Free energy of a lattice gas with plaquette interactions

Each site of the infinite square lattice is empty (0) or occupied (1). Every 2×2 block has Boltzmann weight 2 with no particle, just an adjacent pair or three particles; 1 with just a diagonal pair; and is otherwise forbidden. Bound κ = lim Z^(1/N), where Z sums these weights on a rectangle of N sites with free boundaries. The free energy per site is −kT ln κ.

Bounds are rounded outwards (lower ones down, upper ones up), and the gaps between them come from the printed numbers.

Let λₙ and μₙ be the growth factors of Z per row on an open strip and on a cylinder, with rows of n sites. Building Z column by column instead uses a matrix S that is symmetric, because the weights are mirror symmetric. Rayleigh's principle for S, with half of a strip as trial vector, gives κ^(n−m) ≥ λₙ/λₘ for odd m < n, and tr Sⁿ gives κⁿ ≤ μₙ for even n (Calkin–Wilf).

Each growth factor is the top eigenvalue of a transfer matrix T. Rows equivalent under spatial symmetry form one class. Entry (i, j) sums the weights of all rows of class j that can follow one of class i. Rows that are forbidden, or that nothing can follow, are left out.

Strip of 1, on 0, 1: T = [1 1; 1 1], so λ₁ = 2.
Strip of 2, on 00, 01, 11: T = [2 0 2; 0 3 2; 2 4 0] has the characteristic factor x³ − 5x² − 6x + 28, so λ₂ ≈ 5.1000.
Cylinder of 2, joined both ways round, on 00, 01, 11: T = [4 0 4; 0 5 4; 4 8 0] has the characteristic factor x³ − 9x² − 28x + 208, so μ₂ ≈ 9.6714.
Strip of 3, on 000, 001, 010, 011, 101, 111: T = [4 0 0 0 0 4; 0 4 0 2 0 4; 0 0 4 8 1 4; 0 2 4 4 2 0; 0 0 1 4 4 4; 4 8 4 0 4 0] maps (14, 19, 37, 25, 28, 34) to (192, 262, 512, 342, 385, 468), so 342/25 ≤ λ₃ ≤ 512/37. Numerically, λ₃ ≈ 13.763.
Cylinder of 3, on 000, 001, 011, 111: T = [8 0 0 8; 0 8 2 8; 0 2 8 0; 8 24 0 0] maps (31, 32, 5, 49) to (640, 658, 104, 1016), so 658/32 ≤ μ₃ ≤ 104/5. Numerically, μ₃ ≈ 20.641.
Strip of 4, on 0000, 0001, 0010, 0011, 0101, 0110, 0111, 1001, 1011, 1111: T = [8 0 0 0 0 0 0 0 0 8; 0 8 0 0 0 0 4 0 0 8; 0 0 8 8 0 0 8 0 2 8; 0 0 8 4 0 0 8 0 4 0; 0 0 0 0 9 4 12 0 10 8; 0 0 0 0 8 0 0 2 8 0; 0 4 8 8 12 0 0 4 8 0; 0 0 0 0 0 2 8 8 0 8; 0 0 2 4 10 4 8 0 4 0; 8 16 16 0 16 0 0 8 0 0] maps (13, 18, 30, 19, 41, 16, 35, 24, 27, 47) to (480, 660, 1102, 704, 1499, 592, 1268, 880, 998, 1720), so 1268/35 ≤ λ₄ ≤ 704/19. Numerically, λ₄ ≈ 36.622.
Cylinder of 4, on 0000, 0001, 0011, 0101, 0111, 1111: T = [16 0 0 0 0 16; 0 16 0 0 4 16; 0 0 4 0 16 0; 0 0 0 17 40 16; 0 4 16 20 16 0; 16 64 0 32 0 0] maps (19, 21, 7, 42, 24, 51) to (1120, 1248, 412, 2490, 1420, 2992), so 2992/51 ≤ μ₄ ≤ 1248/21. Numerically, μ₄ ≈ 59.116.

Each eigenvalue lies between a Rayleigh quotient and the largest ratio (Tv)ᵢ/vᵢ of a positive vector (Collatz–Wielandt), and what follows uses those enclosures unrounded, or the exact values. The table skips some odd n, takes the best m, and gives the least gap so far in ln κ over the estimated entropy, Δ ≈ 0.34 per site.
n | m | κ ≥ | κ ≤ | gap/Δ | time
2 | 1 | 2.5499 | 3.1099 | 58% | <0.01 s
3 | 1 | 2.6232 | – | 50% | <0.01 s
4 | 3 | 2.6608 | 2.7729 | 12% | <0.01 s
5 | 3 | 2.6798 | – | 10% | <0.01 s
6 | 3 | 2.6772 | 2.7091 | 3.2% | <0.01 s
8 | 5 | 2.6807 | 2.6920 | 1.2% | <0.01 s
10 | 5 | 2.6822 | 2.6868 | 0.50% | 0.01 s
12 | 7 | 2.6829 | 2.6851 | 0.24% | 0.03 s
14 | 9 | 2.68340 | 2.68437 | 0.11% | 0.2 s
15 | 13 | 2.68377 | – | 0.066% | 0.1 s
16 | 11 | 2.68363 | 2.68412 | 0.038% | 0.7 s

Parity matters here: λ₃/λ₂ = 2.699 exceeds κ.

Altogether 2.68377 ≤ κ ≤ 2.68412, so 0.98722 ≤ ln κ ≤ 0.98736. With all weights raised to the powers 1 ∓ 0.05, μ₁₆ gives κ ≤ 2.59871 and κ ≤ 2.77283. As ln κ is convex in that power, chords to κ ≥ 2.68377 bound its slope, the mean log weight per site: 0.6441 ≤ ⟨ln w⟩ ≤ 0.6530. So the entropy has 0.3342 ≤ ln κ − ⟨ln w⟩ ≤ 0.3433.